Magnetization steps of spins 1/2 on a polyhedron of 14 triangles and 3 quadrilaterals

All 12 sites have spin s = 1/2. H = Σ J Sᵢ·Sⱼ over 27 bonds:
J = 1 on the path 1–2–…–12, 1–3, 1–10, 2–4, 2–10, 2–11, 3–7, 3–9, 4–6, 4–7, 5–11, 6–11, 6–12, 7–9, 8–12, 9–12, 10–12
Bound the lowest energy E(S) of each total spin. With M the total Sᶻ, which M are provably the ground state's in H − hM?

Bounds on E(S) are rounded outwards (lower ones down, upper ones up), and the largest ε is rounded up. Gaps, steps and percentages come from the printed numbers.

The polarized state has E(6) = 27×0.25 = 6.75. A magnon Σ uᵢS⁻ᵢ lowers this by ε if εuᵢ = Σⱼ J sⱼ(uᵢ − uⱼ). Here Σⱼ J sⱼ is 1.5 on {1,5,8} and 2.5 on {2,3,4,6,7,9,10,11,12}, which leads to ε(ε − 3/2)(ε − 2)(ε − 3)²(ε − 7/2)(ε³ − 7ε² + (29/2)ε − 33/4)² = 0. The largest ε is the top root of ε³ − 7ε² + (29/2)ε − 33/4, just under 3.6366 (2-fold). Magnons are bosons whose hard cores and SᶻSᶻ repulsion (J > 0) only raise the energy, so E(6 − k) ≥ 6.75 − 3.6366k, and ε is the saturation field.

For S = 4, split H − 4M into solvable pieces, whose minima add up to a lower bound. S(A) sums the spins on the sites A, and a ⊗ b → c gives the sizes of two spins and of their sum. M′ is a piece's own M:
  S₁·S₂ − M′ is least at 1/2 ⊗ 1/2 → 0: −0.75 − 1×0 = −0.75; likewise S₅·S₆ and S₈·S₉
  S₁·S₃ − M′ is least at 1/2 ⊗ 1/2 → 0: −0.75 − 1×0 = −0.75; likewise S₁·S₁₀, S₄·S₅, S₅·S₁₁, S₇·S₈ and S₈·S₁₂
  0.5 S(2,3,4)² − 1.5M′ is least at spin 1/2: 0.5×0.75 − 1.5×(1/2) = −0.375; likewise S(2,10,11)², S(3,7,9)², S(4,6,7)², S(6,11,12)² and S(9,10,12)²
The pieces' fields total 3×1 = 3 on 1, 5, 8; 2×1.5 + 1 = 4 on 2, 3, 4, 6, 7, 9, 10, 11, 12. The field missing on single spins costs at most 3×1×(1/2) = 1.5. Subtract the squares' s(s+1) terms, 6.75. The sum is −3×0.75 − 6×0.75 − 6×0.375 − 1.5 − 6.75 = −17.25, so at M = S, E(S) ≥ −17.25 + 4S.

A moment bound minimizes ⟨H⟩ requiring only ⟨O†O⟩ ≥ 0 for spin polynomials O of a given degree (at degree 3, scalars and vectors on connected sites), and that S² acts as S(S+1) in the moments used. From degree 2 it also uses two facts about a sector's lowest state: ⟨[H, Sᵢ·Sⱼ×Sₖ]⟩ = 0, and ⟨[O, [H, O]]⟩ ≥ 0 for O = Σ c Sᵢ·Sⱼ. At S = 4 the sizes are 14 (<0.1 s), 278 (0.4 s) and 1859 (7 s) moments. Certified bounds on E(S), with the pieces retuned for each S:
S | multiplets | magnons ≥ | pieces ≥ | degree 1 ≥ | degree 2 ≥ | degree 3 ≥ | trial ≤
5 | 11 | 3.113 | 2.750 | −2.882 | 2.963 | 3.113 | 3.114
4 | 54 | −0.524 | −1.250 | −5.720 | −0.386 | −0.256 | −0.250
3 | 154 | −4.160 | −5.250 | −7.948 | −2.949 | −2.830 | −2.703
2 | 275 | −7.797 | −7.250 | −9.585 | −4.822 | −4.690 | −4.528
1 | 297 | −11.433 | −7.750 | −10.656 | −6.030 | −5.891 | −5.741
0 | 132 | −15.070 | −8.250 | −11.185 | −6.542 | −6.443 | −6.435

Relative to the spectrum's width, about 6.75 + 6.435 = 13.185, the worst gaps to the trial energies are 65% for magnons (at S = 0), 21% for pieces (at S = 2), 45% for degree 1 (at S = 5), 2.2% for degree 2 (at S = 2) and 1.2% for degree 3 (at S = 2).

M = S is lowest wherever its trial energy − hS is below the lower bound − hS′ of every other spin S′. That proves these steps below saturation:
  M = 0 between h = 0 and −5.891 + 6.435 = 0.544
  M = 1 between h = −5.741 + 6.443 = 0.702 and −4.69 + 5.741 = 1.051
  M = 2 between h = −4.528 + 5.891 = 1.363 and −2.83 + 4.528 = 1.698
  M = 3 between h = −2.703 + 4.69 = 1.987 and −0.256 + 2.703 = 2.447
  M = 4 between h = −0.25 + 2.83 = 2.58 and 3.113 + 0.25 = 3.363
  M = 5 between h = 3.114 + 0.256 = 3.37 and 6.75 − 3.114 = 3.636
The widest of these, at 2/3 of the full M, spans 22% of the saturation field.